The ground-state spin of Mn₇ as a pair of butterflies sharing a wing tip

All 7 sites are Mn²⁺ (s = 5/2). H = Σ J Sᵢ·Sⱼ over 10 bonds (model values, cm⁻¹):
J = 6 on 1–2, 5–6
J = 2 on 1–3, 1–4, 2–3, 2–4, 4–5, 4–6, 5–7, 6–7
Without diagonalizing, which total spin from 1/2 to 35/2 has the least energy E(S)? M is the total Sᶻ.

Bounds are rounded outwards (lower ones down, upper ones up). Differences and the percentage come from the printed bounds.

Lieb–Mattis fails on the loop 1–2–3–1, with its 3 antiferromagnetic bonds. A best collinear state turns 2, 5 down and frustrates 1–3, 1–4, 4–6, 6–7, for an energy −175 + 2×50 = −75 and |M| = 15/2. Others tie with it at |M| = 5/2.

S(A) sums the spins on the sites A, and a ⊗ b → c gives the sizes of two spins and of their sum. In a coupled state Sᵢ acts as gᵢS(A) (projection theorem), with g = 1 at first. Joining A to B adds the energy K times the product S(A)·S(B), where K = Σ J gᵢgⱼ over the bonds between them:
  Align S(4,7) to 5: g = 1/2.
  S₅ with S₆, 5/2 ⊗ 5/2 → 1: product (2 − 8.75 − 8.75)/2 = −7.75, K = 6, energy −46.5; g scales by 1/2 and 1/2.
  S₁ with S₂, 5/2 ⊗ 5/2 → 1: product (2 − 8.75 − 8.75)/2 = −7.75, K = 6, energy −46.5; g scales by 1/2 and 1/2.
  S(4,7) with S(5,6), 5 ⊗ 1 → 4: product (20 − 30 − 2)/2 = −6, K = 4×2×(1/2)×(1/2) = 2, energy −12; g scales by (30 − 6)/20 = 6/5 and −1/5.
  S₃ with S(4,5,6,7), 5/2 ⊗ 4 → 13/2: product (48.75 − 8.75 − 20)/2 = 10, K = 0, energy 0; g scales by (8.75 + 10)/48.75 = 5/13 and 8/13.
  S(1,2) with S(3…7), 1 ⊗ 13/2 → 11/2: product (35.75 − 2 − 48.75)/2 = −7.5, K = 2×2×(5/13)×(1/2) + 2×2×(24/65)×(1/2) = 98/65, energy −147/13.
So min E ≤ −2×46.5 − 12 − 147/13 = −1512/13, with S = 11/2. A matrix-product state certifies E(11/2) ≤ −116.83. Any sector with a lower bound above that is out.

Split H − 10M into solvable pieces, whose minima add up to a lower bound. M′ is a piece's own M:
  2 S₁·S₂ is least at 5/2 ⊗ 5/2 → 0: 2×(−8.75) = −17.5; likewise S₅·S₆
  S(1,2,3)² − 5M′ is least at spin 3/2: 3.75 − 5×(3/2) = −3.75; likewise S(5,6,7)²
  S(1,2,4)² − 5M′ is least at spin 3/2: 3.75 − 5×(3/2) = −3.75; likewise S(4,5,6)²
Bonds in several pieces get their full J: 3×2 = 6 on 1–2 (and bonds equivalent by symmetry). The pieces' fields total 2×5 = 10 on 1, 2, 4, 5, 6; 5 on 3, 7. The field missing on single spins costs at most 2×5×(5/2) = 25. Subtract the squares' s(s+1) terms, 105. The sum is −2×17.5 − 2×3.75 − 2×3.75 − 25 − 105 = −180, so at M = S, E(S) ≥ −180 + 10S. That reaches −116.83 at S ≈ 6.32, and excludes S ≥ 13/2.

A moment bound minimizes ⟨H⟩ requiring only ⟨O†O⟩ ≥ 0 for spin polynomials O of a given degree (at degree 3, scalars and vectors on connected sites), and that S² acts as S(S+1) in the moments used. Optimality adds two facts about a sector's lowest state: ⟨[H, Sᵢ·Sⱼ×Sₖ]⟩ = 0, and ⟨[O, [H, O]]⟩ ≥ 0 for O = Σ c Sᵢ·Sⱼ. Certified bounds on E(S) (costs are for S = 11/2), with a dash where one wasn't run:
S | multiplets | degree 1 (7 moments, <0.1 s) ≥ | degree 2 (61, <0.1 s) ≥ | + optimality (61, <0.1 s) ≥ | + degree 3 (182, 0.2 s) ≥ | trial ≤
1/2 | 1050 | −117.78 | −111.69 | – | – | –
3/2 | 1974 | −120.94 | −113.51 | – | – | –
5/2 | 2666 | −123.96 | −115.28 | – | – | –
7/2 | 3060 | −126.95 | −117.02 | −116.95 | −116.68 | −116.33
9/2 | 3150 | −128.34 | −118.28 | −118.24 | −118.13 | −116.65
11/2 | 2975 | −126.69 | −116.92 | −116.90 | −116.84 | −116.83
13/2 | 2604 | −122.02 | −112.50 | −112.49 | −112.41 | −110.99
The spins not listed are already excluded.

Degree 1 removes none; degree 2 removes S = 1/2, 3/2 and 5/2; optimality removes none; degree 3 removes S = 7/2. E(11/2) is enclosed to 0.01 cm⁻¹ (0.0086% of 116.83). The bounds don't decide between S = 9/2 and 11/2. The trial energy for S = 9/2 is 0.18 cm⁻¹ above that for 11/2, and E(9/2) is enclosed to 1.48. The collinear 5/2 and 15/2 are ruled out.

Uncertified mean ⟨Sᶻᵢ⟩ at M = S = 11/2 in the last relaxation (trial state in brackets): −0.40 (−0.40) on {1,2,5,6}, 2.39 (2.39) on {3,7}, 2.32 (2.32) on {4}.